Which solvable potential comes closest to a shifted logarithmic potential?

In the continuum in three dimensions, H = −∇² + V(r) (ħ = 1, mass ½), with V(r) = 2 ln(1 + r). With n radial nodes, bound the levels (n = 0, ℓ = 0), (n = 0, ℓ = 1), (n = 1, ℓ = 1) and (n = 2, ℓ = 0) by pointwise comparison with solvable potentials. Errors, in brackets, are relative to the kinetic energy.

Bounds are rounded outwards (lower ones down, upper ones up). Errors and the gap come from the printed numbers.

Let U be V plus the centrifugal term. If U − W ≥ c everywhere, min–max puts each level above c plus W's level, and U − W ≤ c puts it below. Each c is proved in interval arithmetic, for rounded parameters. Only some of the forms tried are listed. On each side the last is the best, leaving aside any that barely improves on a simpler one. Errors are measured from the middle of the node count's interval.

For n = 0, ℓ = 0, U = 2 ln(1 + r), and a validated node count gives 2.5574 < E < 2.5575, with a kinetic energy near 0.606.
- The Coulomb form, W = s(s − 1)/r² − b/r, has the level −b²/(2n + 2s)². With s = 1 and b = 1.52: W = −1.52/r and U − W ≥ 2.8345, tightest at r ≈ 1.3. Adding −(1.52/2)² ≈ −0.5776 gives E ≥ 2.256 (50%).
- The Pöschl–Teller form, W = α²s(s − 1)/sinh²(αr) − α²b(b + 1) sech²(αr), has the level −α²(b − s − 2n)² if b > s + 2n. With α = 0.5, s = 0.92 and b = 2.48: W = −0.0184/sinh²(0.5r) − 2.1576 sech²(0.5r) and U − W ≥ 3.1114, tightest at r ≈ 0.60 and 2.2. Adding −(0.5·1.56)² ≈ −0.6084 gives E ≥ 2.503 (9.0%).
- From below, the search found no gain from moving s away from 1 in the Coulomb form.
- The oscillator form, W = s(s − 1)/r² + b²r², has the level b(4n + 2s + 1). With s = 1 and b = 0.431: W = 0.185761r² and U − W ≤ 1.4591, tightest at r ≈ 1.9. Adding 0.431·3 ≈ 1.2930 gives E ≤ 2.753 (32%).
- The trigonometric Rosen–Morse form, W = s(s − 1)α²/sin²(αr) − bα cot(αr), has the level −b²/(2n + 2s)² + α²(n + s)² inside a wall at π/α. With α = 0.56, s = 1.37 and b = 1.88: W = 0.15896384/sin²(0.56r) − 1.0528 cot(0.56r) and U − W ≤ 2.5235, tightest at r ≈ 0.75 and 2.5. Adding 0.7672² − (1.88/2.74)² ≈ 0.1178 gives E ≤ 2.642 (14%).
- From above, the search found no gain from moving s away from 1 in the oscillator form.
The gap is 23%. This is how far the two best curves lie from U:
r | 0.44 | 0.93 | 1.7 | 2.6 | 3.8
probability inside r | 2% | 15% | 52% | 84% | 98%
Pöschl–Teller, below | 0.048 | 0.034 | 0.022 | 0.012 | 0.212
trigonometric Rosen–Morse, above | 0.280 | 0.015 | 0.027 | 0.001 | 0.263

For n = 0, ℓ = 1, U = 2 ln(1 + r) + 2/r², and a validated node count gives 3.3187 < E < 3.3188, with a kinetic energy near 0.717.
- Coulomb, with s = 2 and b = 3.33: W = 2/r² − 3.33/r and U − W ≥ 3.8348, tightest at r ≈ 2.4. Adding −(3.33/4)² ≈ −0.6931 gives E ≥ 3.141 (25%).
- Pöschl–Teller, with α = 0.29, s = 1.79 and b = 4.72: W = 0.11892581/sinh²(0.29r) − 2.27056544 sech²(0.29r) and U − W ≥ 4.0205, tightest at r ≈ 1.5 and 3.5. Adding −(0.29·2.93)² ≈ −0.7220 gives E ≥ 3.298 (2.9%).
- Oscillator, with s = 2 and b = 0.299: W = 2/r² + 0.089401r² and U − W ≤ 1.9702, tightest at r ≈ 2.9. Adding 0.299·5 ≈ 1.4950 gives E ≤ 3.466 (21%).
- Trigonometric Rosen–Morse, with α = 0.32, s = 2.54 and b = 3.99: W = 0.40054784/sin²(0.32r) − 1.2768 cot(0.32r) and U − W ≤ 3.2958, tightest at r ≈ 1.5 and 3.5. Adding 0.8128² − (3.99/5.08)² ≈ 0.0437 gives E ≤ 3.340 (3.0%).

For n = 1, ℓ = 1, U = 2 ln(1 + r) + 2/r², and a validated node count gives 4.1195 < E < 4.1196, with a kinetic energy near 0.792.
- Coulomb, with s = 2 and b = 5.29: W = 2/r² − 5.29/r and U − W ≥ 4.519, tightest at r ≈ 3.4. Adding −(5.29/6)² ≈ −0.7773 gives E ≥ 3.741 (48%).
- Pöschl–Teller, with α = 0.22, s = 1.75 and b = 7.01: W = 0.063525/sinh²(0.22r) − 2.71766484 sech²(0.22r) and U − W ≥ 4.5976, tightest at r ≈ 1.4 and 5.5. Adding −(0.22·3.26)² ≈ −0.5144 gives E ≥ 4.083 (4.6%).
- Oscillator, with s = 2 and b = 0.185: W = 2/r² + 0.034225r² and U − W ≤ 2.7283, tightest at r ≈ 4.9. Adding 0.185·9 ≈ 1.6650 gives E ≤ 4.394 (35%).
- Trigonometric Rosen–Morse, with α = 0.23, s = 2.77 and b = 5.41: W = 0.25936341/sin²(0.23r) − 1.2443 cot(0.23r) and U − W ≤ 3.9192, tightest at r ≈ 1.5 and 5.8. Adding 0.8671² − (5.41/7.54)² ≈ 0.2370 gives E ≤ 4.157 (4.7%).

For n = 2, ℓ = 0, U = 2 ln(1 + r), and a validated node count gives 4.3741 < E < 4.3742, with a kinetic energy near 0.807.
- Pöschl–Teller, with α = 0.23, s = 0.82 and b = 7.5: W = −0.00780804/sinh²(0.23r) − 3.372375 sech²(0.23r) and U − W ≥ 4.6453, tightest at r ≈ 0.67 and 6.3. Adding −(0.23·2.68)² ≈ −0.3799 gives E ≥ 4.265 (14%).
- Oscillator, with s = 1 and b = 0.155: W = 0.024025r² and U − W ≤ 3.027, tightest at r ≈ 6.0. Adding 0.155·11 ≈ 1.7050 gives E ≤ 4.732 (44%).
- Trigonometric Rosen–Morse, with α = 0.24, s = 1.88 and b = 4.33: W = 0.09529344/sin²(0.24r) − 1.0392 cot(0.24r) and U − W ≤ 3.9491, tightest at r ≈ 0.95 and 6.9. Adding 0.9312² − (4.33/7.76)² ≈ 0.5558 gives E ≤ 4.505 (16%).

By these comparisons, the step from (n = 1, ℓ = 1) up to (n = 2, ℓ = 0) is between 0.10 and 0.43, which proves their order.